Two-photon Rabi model with a Kerr term: which of two sectors lies lower

A doublet (σz = ±1, σ₊ = σ₋† = |↑⟩⟨↓|) couples to an untruncated oscillator a. In units of a's quantum,
H = a†a + 2.5σz + 0.02a†²a² + 0.2(a² + a†²)(σ₊ + σ₋).
E₁ is the lowest energy among the states that H connects to |0,↓⟩ (no quanta), and E₂ the same for |1,↓⟩. Enclose E₂ − E₁.

Bounds are rounded outwards (lower ones down, upper ones up), and pivots are rounded down. Gaps come from the printed numbers.

First sector. a²σ₊ annihilates |0,↓⟩, and a†²σ₊ and a†²σ₋ alternately generate |0,↓⟩, |2,↑⟩, |4,↓⟩, |6,↑⟩, |8,↓⟩, …. In this chain d(n) = ⟨n|H|n⟩ and β(n) = ⟨n−1|H|n⟩², counting sites from 0.
|4j,↓⟩: d(2j) = 4j − 2.5 + 0.02(4j)(4j−1) = 0.32j² + 3.92j − 2.5, β(2j) = 0.04(4j)(4j−1).
|4j+2,↑⟩: d(2j+1) = (4j+2) + 2.5 + 0.02(4j+2)(4j+1) = 0.32j² + 4.24j + 4.54, β(2j+1) = 0.04(4j+2)(4j+1).
Thus d = −2.5, 4.54, 1.74, 9.1, 6.62, 14.3, 12.14, 20.14, … and β = 0, 0.08, 0.48, 1.2, 2.24, 3.6, 5.28, 7.28, ….

Second sector. a²σ₊ annihilates |1,↓⟩, and a†²σ₊ and a†²σ₋ alternately generate |1,↓⟩, |3,↑⟩, |5,↓⟩, |7,↑⟩, |9,↓⟩, ….
|4j+1,↓⟩: d(2j) = (4j+1) − 2.5 + 0.02(4j+1)(4j) = 0.32j² + 4.08j − 1.5, β(2j) = 0.04(4j+1)(4j).
|4j+3,↑⟩: d(2j+1) = (4j+3) + 2.5 + 0.02(4j+3)(4j+2) = 0.32j² + 4.4j + 5.62, β(2j+1) = 0.04(4j+3)(4j+2).
Thus d = −1.5, 5.62, 2.9, 10.34, 7.94, 15.7, 13.62, 21.7, … and β = 0, 0.24, 0.8, 1.68, 2.88, 4.4, 6.24, 8.4, ….

In the first sector, ψ = (20, −1) has Σψ² = 401 and Σdψ² = −1000 + 4.54 = −995.46, and the links subtract 2(20√0.08) ≥ 11.31, so ⟨H⟩ ≤ (−995.46 − 11.31)/401 ≤ −2.51. For any weight q > 0, a link can lower the energy by at most qψ(n)² + (β/q)ψ(n−1)², by a completed square. So H ≥ diag R, with R(n) = d(n) − q(n) − β(n+1)/q(n+1) and q(0) = 0. In the second sector, q(2j) = 0.8(4j+1) and q(2j+1) = 0.8(4j+3) give, for n ≥ 1,
R(2j) = 0.32j² + 4.08j − 1.5 − 0.8(4j+1) − 0.05(4j+2) = 0.32j² + 0.68j − 2.4,
R(2j+1) = 0.32j² + 4.4j + 5.62 − 0.8(4j+3) − 0.05(4j+4) = 0.32j² + j + 3.02.
Beyond site 3, R(n) ≥ R(4) = 0.24 ≥ x = −1.536, so there the pivots of H − x, eliminated inwards by p(n) = d(n) − x − β(n+1)/p(n+1), are at least q(n). From q(4) = 7.2, rounding down:
p(3): 11.876 − 2.88/7.2 → 11.476
p(2): 4.436 − 1.68/11.476 → 4.289
p(1): 7.156 − 0.8/4.289 → 6.969
p(0): 0.036 − 0.24/6.969 → 0.001
All are positive, so E₂ ≥ −1.536 > −2.51 ≥ E₁.

Conversely, for E₂, ψ = (50, −4, 1) has Σψ² = 2517 and Σdψ² = −3750 + 89.92 + 2.9 = −3657.18, and the links subtract 2(200√0.24 + 4√0.8) ≥ 203.1, so ⟨H⟩ ≤ (−3657.18 − 203.1)/2517 ≤ −1.533. For E₁, q(2j) = 4j and q(2j+1) = 4j+2 give
R(2j) = 0.32j² + 3.92j − 2.5 − 4j − 0.04(4j+1) = 0.32j² − 0.24j − 2.54,
R(2j+1) = 0.32j² + 4.24j + 4.54 − (4j+2) − 0.04(4j+3) = 0.32j² + 0.08j + 2.42.
Beyond site 3, R(n) ≥ R(4) = −1.74 ≥ x = −2.513, and from q(4) = 8:
p(3): 11.613 − 2.24/8 → 11.333
p(2): 4.253 − 1.2/11.333 → 4.147
p(1): 7.053 − 0.48/4.147 → 6.937
p(0): 0.013 − 0.08/6.937 → 0.001
Hence 0.974 ≤ E₂ − E₁ ≤ −1.533 + 2.513 = 0.98.

With more digits, and the two gaps' sum relative to the splitting of about 0.977:
last site kept | E₁ | E₂ | both gaps/splitting | decided | time
1 | [−2.51155, −2.51134] | [−1.53451, −1.53354] | 0.0012 | yes | 8 ms
2 | [−2.5115390, −2.5115296] | [−1.534478, −1.534413] | 7.6e-5 | yes | 7 ms
3 | [−2.51153445, −2.51153432] | [−1.5344438, −1.5344427] | 1.3e-6 | yes | 8 ms
So 0.9770905 ≤ E₂ − E₁ ≤ 0.9770918 from the last row, against 1 without the coupling. The last row's upper states have ⟨a†a⟩ ≈ 0.00351 and ⟨σz⟩ ≈ −0.997, against ⟨a†a⟩ ≈ 1.01 and ⟨σz⟩ ≈ −0.990 (uncertified).

With the couplings scaled by λ:
λ | E₂ − E₁
0.25 | [0.998, 0.999]
0.5 | [0.994, 0.995]
0.75 | [0.987, 0.988]
1 | [0.977, 0.978]
1.25 | [0.963, 0.964]
1.5 | [0.946, 0.947]
2 | [0.899, 0.900]